Exactly solvable pieces for the mixed-spin (1, 2) Heisenberg model on a modulated body-centred cubic lattice, J = (1, 2/3, 1/2, 1/3)

Spins 1 (A sites) and 2 (B sites) sit on an infinite body-centred cubic lattice with a periodic pattern of couplings. Its 3D cell has two sites (A, B), and B(0,0,−1) is B shifted by (0,0,−1) cells. Each cell's eight bonds form four symmetry classes:
class 1, J₁ = 1: A–B, A–B(0,0,−1) (making chains)
class 2, J₂ = 2/3: B–B(1,0,0), B–B(0,1,0) (making sheets)
class 3, J₃ = 1/2: A–B(−1,−1,0), A–B(−1,−1,−1) (making chains)
class 4, J₄ = 1/3: A–A(1,0,0), A–A(0,1,0) (making sheets)
H = Σ J Sᵢ·Sⱼ counts each bond once, with ħ = 1. Bound the ground-state energy per site, e.

Decimal bounds are rounded outwards (lower ones down, upper ones up). Gaps and percentages come from the printed numbers.

Let cₖ be the mean of ⟨S·S⟩ over class k. The classes have 1, 1, 1 and 1 bonds per site, so e = c₁ + (2/3)c₂ + (1/2)c₃ + (1/3)c₄. An operator inequality on a small piece, averaged over its symmetry copies, constrains c₁, c₂, c₃ and c₄ in any state. Minimizing e under such constraints gives a lower bound. A piece's sites are numbered as listed, and a sum of spins shares its letter with its quantum number.

Single bonds allow −3 ≤ c₁, c₃ ≤ 2 for spins 1 and 2, −6 ≤ c₂ ≤ 4 for spins 2 and 2 and −2 ≤ c₄ ≤ 1 for spins 1 and 1, so e ≥ −55/6, with the optimum c = (−3, −6, −3, −2).

Stars.
(a) On the four-arm star {A, B, B(0,0,−1), B(−1,−1,0), B(−1,−1,−1)}, K = S₂+S₃+S₄+S₅ and T = S₁+K give S₁·K = (1/2)T(T+1) − (1/2)K(K+1) − 1, with minimum −9 at (K, T) = (8, 7) (next −8 at (7, 6), then −7 at (6, 5)). Its bonds 1–2, 1–3 (class 1) and 1–4, 1–5 (class 3) give 2c₁ + 2c₃ ≥ −9, which the last optimum's −12 violates.
(b) On the six-arm star {A, A(1,0,0), A(−1,0,0), A(0,1,0), A(0,−1,0), B, B(0,0,−1)}, K = S₂+…+S₇ and T = S₁+K give S₁·K = (1/2)T(T+1) − (1/2)K(K+1) − 1, with minimum −9 at (K, T) = (8, 7) (next −8 at (7, 6), then −7 at (6, 5)). Its bonds 1–6, 1–7 (class 1) and 1–2, 1–3, 1–4, 1–5 (class 4) give 2c₁ + 4c₄ ≥ −9, which the last optimum's −14 violates.
(c) On the six-arm star {B, A, A(0,0,1), B(1,0,0), B(−1,0,0), B(0,1,0), B(0,−1,0)}, K = S₂+…+S₇ and T = S₁+K give S₁·K = (1/2)T(T+1) − (1/2)K(K+1) − 3, with minimum −22 at (K, T) = (10, 8) (next −20 at (9, 7), then −18 at (8, 6)). Its bonds 1–2, 1–3 (class 1) and 1–4, 1–5, 1–6, 1–7 (class 2) give 2c₁ + 4c₂ ≥ −22, which the last optimum's −30 violates.
By (a), (b) and (c), e = (1/4)(2c₁ + 2c₃) + (1/12)(2c₁ + 4c₄) + (1/6)(2c₁ + 4c₂) ≥ −9/4 − 3/4 − 11/3 = −20/3, now at c = (−5/2, −17/4, −2, −1).

Complete multipartite pieces.
(d) On the square {A, A(0,0,1), B, B(−1,−1,0)} (opposite corners first), K = S₁+S₂, L = S₃+S₄ and T = K+L give K·L = (1/2)T(T+1) − (1/2)L(L+1) − (1/2)K(K+1), with minimum −10 at (K, L, T) = (2, 4, 2) (next −8 at (2, 3, 1)). Its bonds 1–3, 2–3 (class 1) and 1–4, 2–4 (class 3) give 2c₁ + 2c₃ ≥ −10, which the last optimum's −9 satisfies.
They gain nothing, as c = (−5/2, −17/4, −2, −1) still satisfies all 16 inequalities kept for these pieces. The others aren't listed here.

Trial states give upper bounds.
Put B down and A up, reversing with each step along the first or second axis. Then 2 of 2, 2 of 2, 2 of 2 and 2 of 2 bonds are antiparallel, so c = (−2, −4, −2, −1) and e ≤ −6.
On each antiparallel bond, with i up and j down, now apply exp(−2iθ SˣᵢSʸⱼ), and write s = sin θ, u = cos θ. These gates commute, and a partner of spin S shortens a site's mean spin by u^(2S). Summing 2S over a site's partners gives m = 24. With g = uᵐ⁻¹, a gated bond's ⟨S·S⟩ is multiplied by gᵢgⱼ + s(gᵢ + gⱼ):
  c₁ = −2u⁴⁶ − 4su²³
  c₂ = −4u⁴⁶ − 8su²³
  c₃ = −2u⁴⁶ − 4su²³
  c₄ = −u⁴⁶ − 2su²³
At s = 0.04, c ≈ (−2.08476, −4.16952, −2.08476, −1.04238) and e ≤ −6.2542.

Each row keeps the pieces above it, except in the last column. Gaps run from the exact fractions above to the −6.2542 of the gated state, relative to its magnitude.
pieces added | inequalities kept for these pieces (the strongest for each left side) | e ≥ | gap | e ≥ from these and single bonds
single bonds | 8 | −9.1667 | 47% | −9.1667
stars | 31 | −6.6667 | 6.6% | −6.6667
complete multipartite pieces | 16 | −6.6667 | 6.6% | −7.3334
The last column also rests on:
  2c₁ + 2c₂ + c₃ + c₄ ≥ −18, from equal weights on the complete bipartite graph of 2 + 3 sites {A, B(−1,0,0), A(−1,0,0), B, B(−1,−1,0)}
  for complete multipartite pieces, e = (1/6)c₁ + (1/12)(2c₁ + 2c₃) + (1/3)(2c₁ + 2c₂ + c₃ + c₄) ≥ −1/2 − 5/6 − 6 = −22/3
Of the inequalities kept in all rows together, 42 aren't printed above, as no bound in the table needs them.

So −6.6667 ≤ e ≤ −6.2542. The gated state leaves slack 0.6610 in (a), 0.6610 in (b) and 1.1524 in (c). Multiplied by 1/4, 1/12 and 1/6, that is 40%, 13% and 47% of the gap of 0.4125. With e ≤ −6.2542, single bonds and the lettered inequalities force c₁ ≤ −0.675; −5.163 ≤ c₂ ≤ −3.381; c₃ ≤ −0.675; −1.913 ≤ c₄ ≤ 0.488.

Varying J₂ alone also uses:
  2c₁ + c₃ ≥ −7, from equal weights on the three-arm star {A, B, B(0,0,−1), B(−1,−1,0)}
  4c₂ + 2c₃ ≥ −22, from equal weights on the six-arm star {B, A(1,1,0), A(1,1,1), B(1,0,0), B(−1,0,0), B(0,1,0), B(0,−1,0)}
  2c₁ + 4c₂ + 2c₃ ≥ −26, from equal weights on the eight-arm star {B, A, A(0,0,1), A(1,1,0), A(1,1,1), B(1,0,0), B(−1,0,0), B(0,1,0), B(0,−1,0)}
The bound is then a broken line:
J₂ | optimal c | e ≥
0 to 5/3 | (−5/2, −17/4, −2, −1) | −23/6 − (17/4)J₂
5/3 to 2 | (−2, −9/2, −2, −5/4) | −41/12 − (9/2)J₂